Checking a proposed bound for the Majorana–Hubbard model on a graph of eight sites and ten bonds

The γᵢ are Hermitian, with γᵢγⱼ + γⱼγᵢ = 2δᵢⱼ, and act on 16 states, of both fermion parities. A string is a Hermitian product such as iγ₁γ₂, and squares to 1. A bound on the lowest eigenvalue E₀ is claimed by adding the numbered lines. Is the proof sound, and is the claim true?
  (a) H = iγ₁γ₂ + iγ₁γ₃ + iγ₂γ₄ − iγ₃γ₄ + 2iγ₃γ₅ + iγ₄γ₆ − iγ₄γ₇ + 2iγ₅γ₇ + iγ₆γ₈ + iγ₇γ₈ + γ₁γ₂γ₃γ₄ − γ₃γ₄γ₅γ₇ + γ₄γ₆γ₇γ₈
    (1) iγ₁γ₃ + iγ₂γ₄ + γ₁γ₂γ₃γ₄ ≥ −1, as the strings commute, and their product keeps the three terms from all being negative
    (2) 2iγ₃γ₅ − iγ₄γ₇ − γ₃γ₄γ₅γ₇ ≥ −2, as one term is frustrated
    (3) iγ₁γ₂ ≥ −1
    (4) −iγ₃γ₄ + iγ₄γ₆ ≥ −√2, as these anticommute
    (5) 2iγ₅γ₇ + γ₄γ₆γ₇γ₈ ≥ −√5, as these anticommute
    (6) iγ₆γ₈ + iγ₇γ₈ ≥ −√2, as these anticommute
    Claim: E₀ ≥ −4 − 2√2 − √5
  (b) H = 3iγ₁γ₂ + 3iγ₁γ₃ + iγ₂γ₄ + 3iγ₃γ₄ + iγ₃γ₅ + iγ₄γ₆ + 3iγ₄γ₇ + iγ₅γ₇ + 3iγ₆γ₈ + 3iγ₇γ₈ − γ₁γ₂γ₃γ₄ + 3γ₃γ₄γ₅γ₇ − γ₄γ₆γ₇γ₈
    (1) 3iγ₃γ₄ + iγ₅γ₇ + 3γ₃γ₄γ₅γ₇ ≥ −5, as one term is frustrated
    (2) iγ₄γ₆ + 3iγ₇γ₈ − γ₄γ₆γ₇γ₈ ≥ −3, as one term is frustrated
    (3) 3iγ₁γ₂ + 3iγ₁γ₃ ≥ −3√2, as these anticommute
    (4) iγ₂γ₄ + 3iγ₄γ₇ ≥ −√10, as these anticommute
    (5) −γ₁γ₂γ₃γ₄ + iγ₃γ₅ ≥ −√2, as these anticommute
    (6) 3iγ₆γ₈ ≥ −3
    Claim: E₀ ≥ −11 − 4√2 − √10

Proved bounds are rounded outwards (lower ones down, upper ones up). Percentages come from the rounded numbers as printed.

(a) Line by line:
(1) (iγ₁γ₃)(iγ₂γ₄) = γ₁γ₂γ₃γ₄, so when the first two terms are negative the third is positive. The cheapest term to give up leaves −1.
(2) (iγ₃γ₅)(−iγ₄γ₇) = −γ₃γ₄γ₅γ₇, so when the first two terms are negative the third is positive. The cheapest term to give up leaves −2.
(3) (iγ₁γ₂)² = 1, so the minimum is −1.
(4) (−iγ₃γ₄ + iγ₄γ₆)² = 2, so the minimum is −√2.
(5) (2iγ₅γ₇ + γ₄γ₆γ₇γ₈)² = 5, so the minimum is −√5.
(6) (iγ₆γ₈ + iγ₇γ₈)² = 2, so the minimum is −√2.
The left sides add up to H. So the proof is sound, and E₀ ≥ −4 − 2√2 − √5 ≥ −9.0645.

For an upper bound, start from the state with iγ₁γ₂ = iγ₃γ₅ = iγ₄γ₆ = iγ₇γ₈ = −1. With c = cos θ and s = sin θ, U = exp(iθG/2) has U†PU = cP + i·sPG if P anticommutes with G. Apply U in turn for
  G = iγ₅γ₈, c₁ = 15/17, s₁ = 8/17
  G = iγ₄γ₈, c₂ = 12/13, s₂ = −5/13
  G = iγ₂γ₃, c₃ = 12/13, s₃ = 5/13
Only products of the fixed strings have nonzero means in the starting state, so ⟨iγ₁γ₂⟩ = −c₃ = −12/13, ⟨iγ₁γ₃⟩ = −s₃ = −5/13, ⟨iγ₂γ₄⟩ = −s₁s₂s₃ = 200/2873, ⟨iγ₃γ₄⟩ = s₁s₂c₃ = −480/2873, ⟨iγ₃γ₅⟩ = −c₁c₃ = −180/221, ⟨iγ₄γ₆⟩ = −c₂ = −12/13, ⟨iγ₄γ₇⟩ = −c₁s₂ = 75/221, ⟨iγ₅γ₇⟩ = −s₁ = −8/17, ⟨iγ₆γ₈⟩ = s₂ = −5/13, ⟨iγ₇γ₈⟩ = −c₁c₂ = −180/221, ⟨γ₁γ₂γ₃γ₄⟩ = s₁s₂ = −40/221, ⟨γ₃γ₄γ₅γ₇⟩ = s₂c₃ = −60/169, ⟨γ₄γ₆γ₇γ₈⟩ = −c₁ = −15/17. This gives ⟨H⟩ = −12/13 − 5/13 + 200/2873 + 480/2873 + 2·(−180/221) − 12/13 − 75/221 + 2·(−8/17) − 5/13 − 180/221 − 40/221 + 60/169 − 15/17 ≤ −6.8109.

Hence −9.0645 ≤ E₀ ≤ −6.8109, a gap of 33% of the trial energy's depth below the spectrum's mean (at 0). Numerically (uncertified) E₀ ≈ −6.8880, so the lower bound has 97% of the slack.

(b) Line by line:
(1) (iγ₃γ₄)(iγ₅γ₇) = −γ₃γ₄γ₅γ₇, so when the first two terms are negative the third is negative too. The least value is −7, not −5.
(2) (iγ₄γ₆)(iγ₇γ₈) = −γ₄γ₆γ₇γ₈, so when the first two terms are negative the third is positive. The cheapest term to give up leaves −3.
(3) (3iγ₁γ₂ + 3iγ₁γ₃)² = 18, so the minimum is −3√2.
(4) (iγ₂γ₄ + 3iγ₄γ₇)² = 10, so the minimum is −√10.
(5) (−γ₁γ₂γ₃γ₄ + iγ₃γ₅)² = 2, so the minimum is −√2.
(6) (3iγ₆γ₈)² = 9, so the minimum is −3.
The left sides add up to H. With line (1) corrected, the argument proves only E₀ ≥ −7 − 3 − 3√2 − √10 − √2 − 3 = −13 − 4√2 − √10 ≥ −21.8192, against the claimed −11 − 4√2 − √10 ≈ −19.8191.

For an upper bound, start from the state with iγ₁γ₂ = iγ₄γ₇ = iγ₆γ₈ = −1, iγ₃γ₅ = 1. Apply U in turn for
  G = iγ₃γ₇, c₁ = 21/29, s₁ = 20/29
  G = iγ₂γ₃, c₂ = 24/25, s₂ = 7/25
  G = iγ₆γ₇, c₃ = 24/25, s₃ = 7/25
Then ⟨iγ₁γ₂⟩ = −c₂ = −24/25, ⟨iγ₁γ₃⟩ = −s₂ = −7/25, ⟨iγ₂γ₄⟩ = s₁s₂ = 28/145, ⟨iγ₃γ₄⟩ = −s₁c₂ = −96/145, ⟨iγ₃γ₅⟩ = c₁c₂ = 504/725, ⟨iγ₄γ₆⟩ = c₁s₃ = 147/725, ⟨iγ₄γ₇⟩ = −c₁c₃ = −504/725, ⟨iγ₅γ₇⟩ = −s₁c₃ = −96/145, ⟨iγ₆γ₈⟩ = −c₃ = −24/25, ⟨iγ₇γ₈⟩ = −s₃ = −7/25, ⟨γ₁γ₂γ₃γ₄⟩ = −s₁ = −20/29, ⟨γ₃γ₄γ₅γ₇⟩ = −c₂c₃ = −576/625, ⟨γ₄γ₆γ₇γ₈⟩ = c₁ = 21/29. This gives ⟨H⟩ = 3·(−24/25) + 3·(−7/25) + 28/145 + 3·(−96/145) + 504/725 + 147/725 + 3·(−504/725) − 96/145 + 3·(−24/25) + 3·(−7/25) + 20/29 + 3·(−576/625) − 21/29 ≤ −13.8820. That does not contradict the claim.

On any set of mutually anticommuting strings P, Σ⟨P⟩² ≤ 1, because the operator Σ⟨P⟩P has the mean Σ⟨P⟩² and squares to that same number. These inequalities can be added with weights. The weighted sets
  2 × {iγ₁γ₂, iγ₁γ₃}
  1 × {iγ₁γ₃, iγ₃γ₄, iγ₃γ₅}
  1 × {iγ₂γ₄, iγ₃γ₄, iγ₄γ₆, iγ₄γ₇}
  1 × {iγ₄γ₆, iγ₄γ₇, γ₁γ₂γ₃γ₄}
  1 × {iγ₁γ₃, γ₃γ₄γ₅γ₇}
  1 × {iγ₄γ₇, iγ₅γ₇, iγ₇γ₈}
  2 × {iγ₆γ₈, iγ₇γ₈}
  1 × {iγ₇γ₈, γ₃γ₄γ₅γ₇}
  1 × {iγ₂γ₄, iγ₃γ₄, γ₄γ₆γ₇γ₈}
add up to 2⟨iγ₁γ₂⟩² + 4⟨iγ₁γ₃⟩² + 2⟨iγ₂γ₄⟩² + 3⟨iγ₃γ₄⟩² + ⟨iγ₃γ₅⟩² + 2⟨iγ₄γ₆⟩² + 3⟨iγ₄γ₇⟩² + ⟨iγ₅γ₇⟩² + 2⟨iγ₆γ₈⟩² + 4⟨iγ₇γ₈⟩² + ⟨γ₁γ₂γ₃γ₄⟩² + 2⟨γ₃γ₄γ₅γ₇⟩² + ⟨γ₄γ₆γ₇γ₈⟩² ≤ 11. By Cauchy–Schwarz, with each squared coupling divided by its coefficient in that sum,
  ⟨H⟩² ≤ 11·(9/2 + 9/4 + 1/2 + 9/3 + 1 + 1/2 + 9/3 + 1 + 9/2 + 9/4 + 1 + 9/2 + 1) = 319,
so E₀ ≥ −√319 ≥ −17.8606. The claim is true, though its proof was not sound.

Hence −17.8606 ≤ E₀ ≤ −13.8820, a gap of 29% of the trial energy's depth below the spectrum's mean (at 0). Numerically E₀ ≈ −14.1004, so the lower bound has 95% of the slack.